The 1sσ level of NeH¹⁰⁺ at R = 0.25 bohr

An electron in ℝ³ has H = −½Δ − 10/r_A − 1/r_B in atomic units, with A and B fixed 0.25 apart. In ξ = (r_A+r_B)/0.25 and η = (r_B−r_A)/0.25, 1sσ has axial angular momentum m = 0, no node in ξ and no node in η. We enclose the 1sσ eigenvalue E.

Bounds are rounded outwards (lower ones down, upper ones up). Gaps and percentages come from the printed numbers, unless stated otherwise.

At R = 0 the level is the 1s state of charge 11, at −121/2. At large R, 1sσ becomes A's n = 1 parabolic state with n₁ = 0, n₂ = 0, at −50. The multipole series −50 − 1/R estimates −54.000, without proof.

With E = −32p², 2r_Ar_B(H−E) splits into
X = −∂(ξ²−1)∂ + p²(ξ²−1) − 2.75ξ on ξ > 1 and Y = −∂(1−η²)∂ + p²(1−η²) − 2.25η on |η| < 1.
Let α be X's lowest eigenvalue, and β Y's lowest. Both grow with p, and they cancel at the p of 1sσ. So any p and λ with α ≥ λ ≥ −β prove E ≥ −32p², and the reverse inequalities prove the reverse.

For a lower bound take p = 1.31 and λ = −0.2, and put ν = 2.75/2p = 275/262 and x = 2.62(ξ−1). Expand in Laguerre functions, f = e^(−x/2) Σ cₖLₖ(x). X is the diagonal 5.24(k+1/2) − ν(ν−1) − 2.75, plus D†D with D = x d/dx + x/2 − 13/262. D†D is a sum of squares that link neighbouring k. Dropping the squares that reach k ≥ 2 can only lower X + 0.2. It leaves a diagonal tail ≥ 10.4 and this form, exact in the proof and rounded here:
0.01792c₀² + 5.258c₁² + (0.04962c₀ + c₁)².
Gaussian elimination, here and below on the exact form, gives the pivots 0.0204 (c₀), 6.14 (c₁). Each negative one counts an eigenvalue under λ, and with no negative pivot, α ≥ −0.2.

On series Σ (2l+1)uₗPₗ(η) of Legendre polynomials, Y − 0.2 has the form Σ [(2l+1)(l²+l−2.45)uₗ² + 2.25(l+1)(uₗ−uₗ₊₁)² + 1.7161(l+1)(l+2)(uₗ−uₗ₊₂)²/(2l+3)]. Dropping the squares that reach l ≥ 4 leaves a tail ≥ 17.55 and this symmetric 4×4 band matrix:
l | diagonal | to l+1 | to l+2 | pivot
0 | 0.9441 | −2.25 | −1.144 | 0.944
1 | 7.459 | −4.5 | −2.059 | 2.10
2 | 30.14 | −6.75 | – | 3.85
3 | 75.66 | – | – | 23.9
With no negative pivot, β ≥ 0.2 and E ≥ −32(1.31)² ≥ −55.0.

For an upper bound keep every square, but set the coefficients with k ≥ 2 or l ≥ 4 to zero, which can only raise α and β. At p = 1.295, λ = −0.22 and ν = 275/259, X + 0.22 gives
−0.005592c₀² + 5.174c₁² + (0.06178c₀ + c₁)² + (−0.9382c₁)²,
which is about −0.0018 at (c₀, c₁) = (1, 0), so α < −0.22. Y − 0.22 gives Σ [(2l+1)(l²+l−2.47)uₗ² + 2.25(l+1)(uₗ−uₗ₊₁)² + 1.677025(l+1)(l+2)(uₗ−uₗ₊₂)²/(2l+3)], which is about −0.69 at (u₀, u₁, u₂, u₃) = (36, 13, 3, 1). So β < 0.22 and E < −53.6.

Keeping N Laguerre and L Legendre terms, and tuning p, gives these bounds on E. The spreads are the distances between the two bounds on α, and on β, at the true p.
N | L | α spread | β spread | lower | upper | gap/(−E) | time
0 | 0 | – | – | −181 | none | – | 5 ms
2 | 2 | 7×10⁻⁵ | 1 | −104 | −50 | 100% | 6 ms
2 | 4 | 7×10⁻⁵ | 0.02 | −54.34 | −53.93 | 0.76% | 6 ms
2 | 6 | 7×10⁻⁵ | 2×10⁻⁵ | −53.9515 | −53.9496 | 0.0035% | 6 ms
3 | 8 | 4×10⁻⁶ | 2×10⁻⁹ | −53.950038 | −53.949961 | 0.00014% | 7 ms
4 | 8 | 3×10⁻⁷ | 2×10⁻⁹ | −53.9499852 | −53.9499785 | 1.2×10⁻⁵% | 6 ms
5 | 8 | 4×10⁻⁸ | 2×10⁻⁹ | −53.94998096 | −53.94998014 | 1.5×10⁻⁶% | 6 ms
The first row, with no squares, solves 2p + 1.375/p − 1.890625/p² = 5. With long cuts but one whole group of squares omitted, the bound is −85.8 without p²(1−η²) (59% too low), −83.4 without 2.25(1−η) (55% too low) and −54.009 without D†D (0.11% too low). The estimate −54.000 was 0.093% too low.

Uncertified, the eigenfunctions of X and Y for 1sσ have ⟨ξ⟩ = 1.392, ⟨ξ²⟩ = 2.090, ⟨η⟩ = 0.599 and ⟨η²⟩ = 0.502. So ⟨1/r_A⟩ = 8(1.392 + 0.599)/(2.090 − 0.502) = 10.0, ⟨1/r_B⟩ = 8(1.392 − 0.599)/(2.090 − 0.502) = 3.99. Their unrounded values give ⟨−½Δ⟩ = 50.3 and, by the virial theorem, dE/dR = 14.

Changing the number of η nodes from 0, cuts that reach a gap of 0.01% before rounding give:
level | ξ, η nodes | p | N | L | E
1sσ | 0, 0 | 1.3 | 2 | 6 | [−53.952, −53.949]
2pσ | 0, 1 | 0.70 | 2 | 6 | [−15.746, −15.744]
3dσ | 0, 2 | 0.46 | 3 | 6 | [−6.7817, −6.7816]
4fσ | 0, 3 | 0.34 | 4 | 6 | [−3.7892, −3.7888]
5gσ | 0, 4 | 0.28 | 5 | 7 | [−2.4218, −2.4217]